The vorticity at which a superconducting ring nucleates in a uniform field

The linearized Ginzburg–Landau operator H = (−i∇ − A)² acts on the continuum ring 2/3 < r < 1, with ∂ψ/∂r = 0 at r = 2/3 and ∂ψ/∂r = 0 at r = 1. The field is B = 14, in the hole too, plus a line of 0.25 flux quanta at the centre, so A_φ = 0.25/r + 7r. Which angular factor e^(imφ) has the lowest level E, and what is E?

Bounds are rounded outwards (lower ones down, upper ones up). Gaps come from the printed numbers.

The enclosed flux is Φ = 0.25 + 7r² quanta, and sector m has the potential (m − Φ)²/r². Since 121/36 ≤ Φ ≤ 7.25, any m < 3 or m > 8 has a higher potential everywhere than the nearer of those two, and can't be lowest. Put r = 2/3 + (1/3)x and call the radial function f(x). For f > 0 obeying the boundary conditions, a sector's lowest level lies within the range of Hf/f (Barta). When its numerator and denominator are expanded in x^j(1 − x)^(n − j), with n the larger degree, Hf/f is a weighted mean of the ratios of their coefficients. Numerical solutions suggest separating the sectors at 2.5.

m = 5: Hf = [−(5184 + 5184x + 1296x²)f″ − (2592 + 1296x)f′ + (3481 − 13216x + 9240x² + 6272x³ + 784x⁴)f]/(576 + 576x + 144x²), with f′(1) = 0 and f′(0) = 0.
  f = 5 + x² − 2x³ + x⁴, f′ = 2x − 6x² + 4x³,
  Hf/f = (7037 − 19424x + 60049x² − 38066x³ + 22337x⁴ − 25424x⁵ − 2520x⁶ + 4704x⁷ + 784x⁸)/(2880 + 2880x + 1296x² − 576x³ − 432x⁴ + 288x⁵ + 144x⁶).
The ratios are 7037/2880 ≈ 2.44, 36872/25920 ≈ 1.42, 121117/102096 ≈ 1.19, 308396/228960 ≈ 1.35, 545492/318528 ≈ 1.71, 598476/280800 ≈ 2.13, 364437/153216 ≈ 2.38, 103032/47520 ≈ 2.17, 9477/6480 ≈ 1.46, all below 2.5.

m = 3: Hf = [−(5184 + 5184x + 1296x²)f″ − (2592 + 1296x)f′ + (169 + 2912x + 13272x² + 6272x³ + 784x⁴)f]/(576 + 576x + 144x²).
  f = 5 − 3x² + 2x³, f′ = −6x + 6x²,
  Hf/f = (31949 − 992x + 3645x² − 366x³ − 30072x⁴ + 7728x⁵ + 10192x⁶ + 1568x⁷)/(2880 + 2880x − 1008x² − 576x³ + 720x⁴ + 288x⁵).
The ratios are 31949/2880 ≈ 11.09, 222651/23040 ≈ 9.66, 668622/76752 ≈ 8.71, 1121194/138384 ≈ 8.10, 1103289/146736 ≈ 7.52, 607815/92592 ≈ 6.56, 169884/32832 ≈ 5.17, 23652/5184 ≈ 4.56, all above 2.5.

m = 4: Hf = [−(5184 + 5184x + 1296x²)f″ − (2592 + 1296x)f′ + (529 − 5152x + 11256x² + 6272x³ + 784x⁴)f]/(576 + 576x + 144x²).
  f = 10 − 2x² + x⁴, f′ = −4x + 4x³,
  Hf/f = (26026 − 20416x + 59662x² + 448x³ − 34879x⁴ − 17696x⁵ + 9688x⁶ + 6272x⁷ + 784x⁸)/(5760 + 5760x + 288x² − 1152x³ + 288x⁴ + 576x⁵ + 144x⁶).
The ratios are 26026/5760 ≈ 4.52, 187792/51840 ≈ 3.62, 645478/201888 ≈ 3.20, 1387140/444096 ≈ 3.12, 1969551/603648 ≈ 3.26, 1783404/520128 ≈ 3.43, 946728/278640 ≈ 3.40, 258552/85536 ≈ 3.02, 29889/11664 ≈ 2.56, all above 2.5.

m = 6: Hf = [−(5184 + 5184x + 1296x²)f″ − (2592 + 1296x)f′ + (9025 − 21280x + 7224x² + 6272x³ + 784x⁴)f]/(576 + 576x + 144x²).
  f = 17 + 12x² − 18x³ + 10x⁴ − 2x⁵, f′ = 24x − 54x² + 40x³ − 10x⁴,
  Hf/f = (29009 + 11488x + 246660x² − 619634x³ + 599226x⁴ − 220818x⁵ + 11312x⁶ + 34160x⁷ − 4704x⁸ − 1568x⁹)/(9792 + 9792x + 9360x² − 3456x³ − 2880x⁴ + 2016x⁵ + 288x⁶ − 288x⁷).
The ratios are 29009/9792 ≈ 2.96, 272569/97920 ≈ 2.78, 1382888/440208 ≈ 3.14, 3865406/1158768 ≈ 3.34, 6359744/1955088 ≈ 3.25, 6573196/2182608 ≈ 3.01, 4440804/1608912 ≈ 2.76, 1986786/755280 ≈ 2.63, 572211/205200 ≈ 2.79, 85131/24624 ≈ 3.46, all above 2.5.

m = 7: Hf = [−(5184 + 5184x + 1296x²)f″ − (2592 + 1296x)f′ + (17161 − 29344x + 5208x² + 6272x³ + 784x⁴)f]/(576 + 576x + 144x²).
  f = 4 + 3x² − 2x³, f′ = 6x − 6x²,
  Hf/f = (37540 − 101824x + 134523x² − 73938x³ + 77448x⁴ + 8400x⁵ − 10192x⁶ − 1568x⁷)/(2304 + 2304x + 2304x² + 576x³ − 720x⁴ − 288x⁵).
The ratios are 37540/2304 ≈ 16.29, 160956/18432 ≈ 8.73, 311919/64512 ≈ 4.84, 385217/127296 ≈ 3.03, 404346/151344 ≈ 2.67, 403326/106992 ≈ 3.77, 267651/41040 ≈ 6.52, 70389/6480 ≈ 10.86, all above 2.5.

m = 8: Hf = [−(5184 + 5184x + 1296x²)f″ − (2592 + 1296x)f′ + (27889 − 37408x + 3192x² + 6272x³ + 784x⁴)f]/(576 + 576x + 144x²).
  f = 3 + 6x² − 4x³, f′ = 12x − 12x²,
  Hf/f = (21459 − 81120x + 301326x² − 270532x³ + 171136x⁴ + 24864x⁵ − 20384x⁶ − 3136x⁷)/(1728 + 1728x + 3888x² + 1152x³ − 1440x⁴ − 576x⁵).
The ratios are 21459/1728 ≈ 12.42, 69093/13824 ≈ 5.00, 265245/50544 ≈ 5.25, 770363/106992 ≈ 7.20, 1230933/137088 ≈ 8.98, 1162179/103104 ≈ 11.27, 630747/41040 ≈ 15.37, 143613/6480 ≈ 22.16, all above 2.5.

So the ground state has m = 5. Polynomials fitted to flatten Hf/f about the numerical energies, checked exactly, for it and for m = 6, which lies about 1.19 higher:
degree | E ≥ | E ≤ | m = 6 level ≥ | ≤ | E's gap/splitting | seconds
3 | −0.1 | 5.9 | 0.3 | 8.4 | 5.0 | 0.009
4 | 1.41 | 2.25 | 2.5 | 3.6 | 0.71 | 0.009
6 | 1.807 | 1.826 | 2.976 | 3.046 | 0.016 | 0.01
8 | 1.8151 | 1.8164 | 3.0090 | 3.0118 | 0.0011 | 0.02
11 | 1.8157350 | 1.8157393 | 3.010383 | 3.010397 | 3.6e-6 | 0.04

The candidate sectors' lowest levels are about 7.624 (m = 3), 3.312 (m = 4), 1.816 (m = 5), 3.010 (m = 6), 6.754 (m = 7) and 12.902 (m = 8). The commutator bound H ≥ B would claim 14, which is false here: it omits a boundary term.

The lowest sector as B is scaled, with the flux line fixed:
factor | m | lower | upper
0.3 | 2 | 0.3038 | 0.3039
0.55 | 3 | 0.5676 | 0.5677
0.85 | 4 | 1.4592 | 1.4593
1 | 5 | 1.8157 | 1.8158
1.1 | 6 | 2.4828 | 2.4829